Keeping one direction of a positive remainder for a Coulomb-plus-cubic potential in five dimensions

(a) A particle in five dimensions has H = −∇² + V with V = r³/4 − 4/r (ħ²/2m = 1). E₀ is its lowest energy with angular momentum ℓ = 1. Compare V with a solvable potential, then improve that bound by the Cauchy–Schwarz inequality.
(b) As in (a), with V = 2r³ − 4/r.
(c) As in (a), with V = 4r³ − 4/r.

Bounds are rounded outwards (lower ones down, upper ones up). Percentages come from the rounded numbers as printed.

(a) Writing ψ = rYf(r), with Y a spherical harmonic, makes f a radial function in 7 dimensions, with ∇²f = f″ + 6f′/r and weight r⁶.

With the Coulomb potential V₀ = −9/r, H₀ has levels eₙ = −81/(4(n + 3)²). It has φ = e^(−3r/2) at energy e₀ = −9/4 and a gap Δ = 63/64 above it. The remainder P = V − V₀ − 4 is nonnegative,
  r(V − V₀ − 4) = r⁴/4 − 4r + 5 = (r − 5/3)²(r²/4 + 5r/6 + 307/180) + (17/45)(r − 5/6)² ≥ 0
and dropping it gives E₀ ≥ −9/4 + 4 = 7/4.

Keep instead P ≥ |Pφ⟩⟨Pφ|/⟨P⟩ and H₀ ≥ e₀ + Δ(1 − |φ⟩⟨φ|). Their sum exceeds e₀ by at least the lower eigenvalue δ of a 2 × 2 matrix on the span of φ and Pφ, with trace Δ + ⟨P²⟩/⟨P⟩ and determinant Δ⟨P⟩. Averaging over the normalized φ², ⟨rⁿ⁺¹⟩/⟨rⁿ⟩ = (n + 7)/3, so ⟨1/r²⟩ = 3/10, ⟨1/r⟩ = 1/2, ⟨r²⟩ = 56/9, ⟨r³⟩ = 56/3 and ⟨r⁶⟩ = 24640/27. Then
  ⟨P⟩ = ⟨r³/4 − 4 + 5/r⟩ = 14/3 − 4 + 5/2 = 19/6
  ⟨P²⟩ = ⟨r⁶/16 − 2r³ + 5r²/2 + 16 − 40/r + 25/r²⟩ = 1540/27 − 112/3 + 140/9 + 16 − 20 + 15/2 = 2093/54
  trace = 63/64 + (2093/54)/(19/6) = 144725/10944 and determinant = 399/128
so E₀ ≥ 7/4 + δ = 7/4 + 144725/21888 − √((144725/21888)² − 399/128) > 1.990. From above, φ itself gives E₀ ≤ 7/4 + 19/6 = 59/12 < 4.917.

The state f = e^(−a²r²/2) has ⟨rⁿ⁺²⟩/⟨rⁿ⟩ = (n + 7)/(2a²) and ⟨r⟩ = 16/(5√π·a), and kinetic energy 7a²/2. So ⟨H⟩ = 7a²/2 + 16/(5√π·a³) − 64a/(15√π), which has a minimum near a = 1.03, and a = 1 gives E₀ ≤ 7/2 + 16/(5√π) − 64/(15√π) = 7/2 − 16/(15√π) < 2.899.

So 1.990 ≤ E₀ ≤ 2.899, a gap of 24% of the kinetic energy (3.73). Numerically (uncertified) E₀ ≈ 2.8793. On the same scale the lower bounds 1.750 and 1.990 miss it by 30% and 24%, and the upper bounds 4.917 and 2.899 by 55% and 0.53%. The projection recovers 21% of what dropping P lost. Temple's inequality can't use this φ and this gap, because ⟨P⟩ ≥ Δ.

(b) With the Coulomb potential V₀ = −18/r, H₀ has levels eₙ = −81/(n + 3)². It has φ = e^(−3r) at energy e₀ = −9 and a gap Δ = 63/16 above it. The remainder P = V − V₀ − 14 is nonnegative,
  r(V − V₀ − 14) = 2r⁴ − 14r + 14 = r(r − 1)²(2r + 4) + 6(r − 3/2)² + 1/2 ≥ 0
and dropping it gives E₀ ≥ −9 + 14 = 5.

Averaging over the normalized φ², ⟨rⁿ⁺¹⟩/⟨rⁿ⟩ = (n + 7)/6, so ⟨1/r²⟩ = 6/5, ⟨1/r⟩ = 1, ⟨r²⟩ = 14/9, ⟨r³⟩ = 7/3 and ⟨r⁶⟩ = 385/27. Then
  ⟨P⟩ = ⟨2r³ − 14 + 14/r⟩ = 14/3 − 14 + 14 = 14/3
  ⟨P²⟩ = ⟨4r⁶ − 56r³ + 56r² + 196 − 392/r + 196/r²⟩ = 1540/27 − 392/3 + 784/9 + 196 − 392 + 1176/5 = 7112/135
  trace = 63/16 + (7112/135)/(14/3) = 10963/720 and determinant = 147/8
so E₀ ≥ 5 + δ = 5 + 10963/1440 − √((10963/1440)² − 147/8) > 6.321. From above, φ itself gives E₀ ≤ 5 + 14/3 = 29/3 < 9.667.

The state f = e^(−a²r²/2) has ⟨rⁿ⁺²⟩/⟨rⁿ⟩ = (n + 7)/(2a²) and ⟨r⟩ = 16/(5√π·a), and kinetic energy 7a²/2. So ⟨H⟩ = 7a²/2 + 128/(5√π·a³) − 64a/(15√π), which has a minimum near a = 1.52, and a = 3/2 gives E₀ ≤ 63/8 + 1024/(135√π) − 32/(5√π) = 63/8 + 32/(27√π) < 8.544.

So 6.321 ≤ E₀ ≤ 8.544, a gap of 28% of the kinetic energy (8.05). Numerically (uncertified) E₀ ≈ 8.5358. On the same scale the lower bounds 5.000 and 6.321 miss it by 44% and 28%, and the upper bounds 9.667 and 8.544 by 14% and 0.10%. The projection recovers 37% of what dropping P lost. Temple's inequality can't use this φ and this gap, because ⟨P⟩ ≥ Δ.

(c) With the Coulomb potential V₀ = −18/r, H₀ has levels eₙ = −81/(n + 3)². It has φ = e^(−3r) at energy e₀ = −9 and a gap Δ = 63/16 above it. The remainder P = V − V₀ − 16 is nonnegative,
  r(V − V₀ − 16) = 4r⁴ − 16r + 14 = (r − 1)²(4r² + 8r + 12) + 2 ≥ 0
and dropping it gives E₀ ≥ −9 + 16 = 7.

Averaging over the normalized φ², ⟨rⁿ⁺¹⟩/⟨rⁿ⟩ = (n + 7)/6, so ⟨1/r²⟩ = 6/5, ⟨1/r⟩ = 1, ⟨r²⟩ = 14/9, ⟨r³⟩ = 7/3 and ⟨r⁶⟩ = 385/27. Then
  ⟨P⟩ = ⟨4r³ − 16 + 14/r⟩ = 28/3 − 16 + 14 = 22/3
  ⟨P²⟩ = ⟨16r⁶ − 128r³ + 112r² + 256 − 448/r + 196/r²⟩ = 6160/27 − 896/3 + 1568/9 + 256 − 448 + 1176/5 = 19832/135
  trace = 63/16 + (19832/135)/(22/3) = 189841/7920 and determinant = 231/8
so E₀ ≥ 7 + δ = 7 + 189841/15840 − √((189841/15840)² − 231/8) > 8.27. From above, φ itself gives E₀ ≤ 7 + 22/3 = 43/3 < 14.34.

The state f = e^(−a²r²/2) has ⟨rⁿ⁺²⟩/⟨rⁿ⟩ = (n + 7)/(2a²) and ⟨r⟩ = 16/(5√π·a), and kinetic energy 7a²/2. So ⟨H⟩ = 7a²/2 + 256/(5√π·a³) − 64a/(15√π), which has a minimum near a = 1.73, and a = 5/3 gives E₀ ≤ 175/18 + 6912/(625√π) − 64/(9√π) < 11.95.

So 8.27 ≤ E₀ ≤ 11.95, a gap of 35% of the kinetic energy (10.5). Numerically (uncertified) E₀ ≈ 11.885. On the same scale the lower bounds 7.00 and 8.27 miss it by 47% and 34%, and the upper bounds 14.34 and 11.95 by 23% and 0.62%. The projection recovers 26% of what dropping P lost. Temple's inequality can't use this φ and this gap, because ⟨P⟩ ≥ Δ.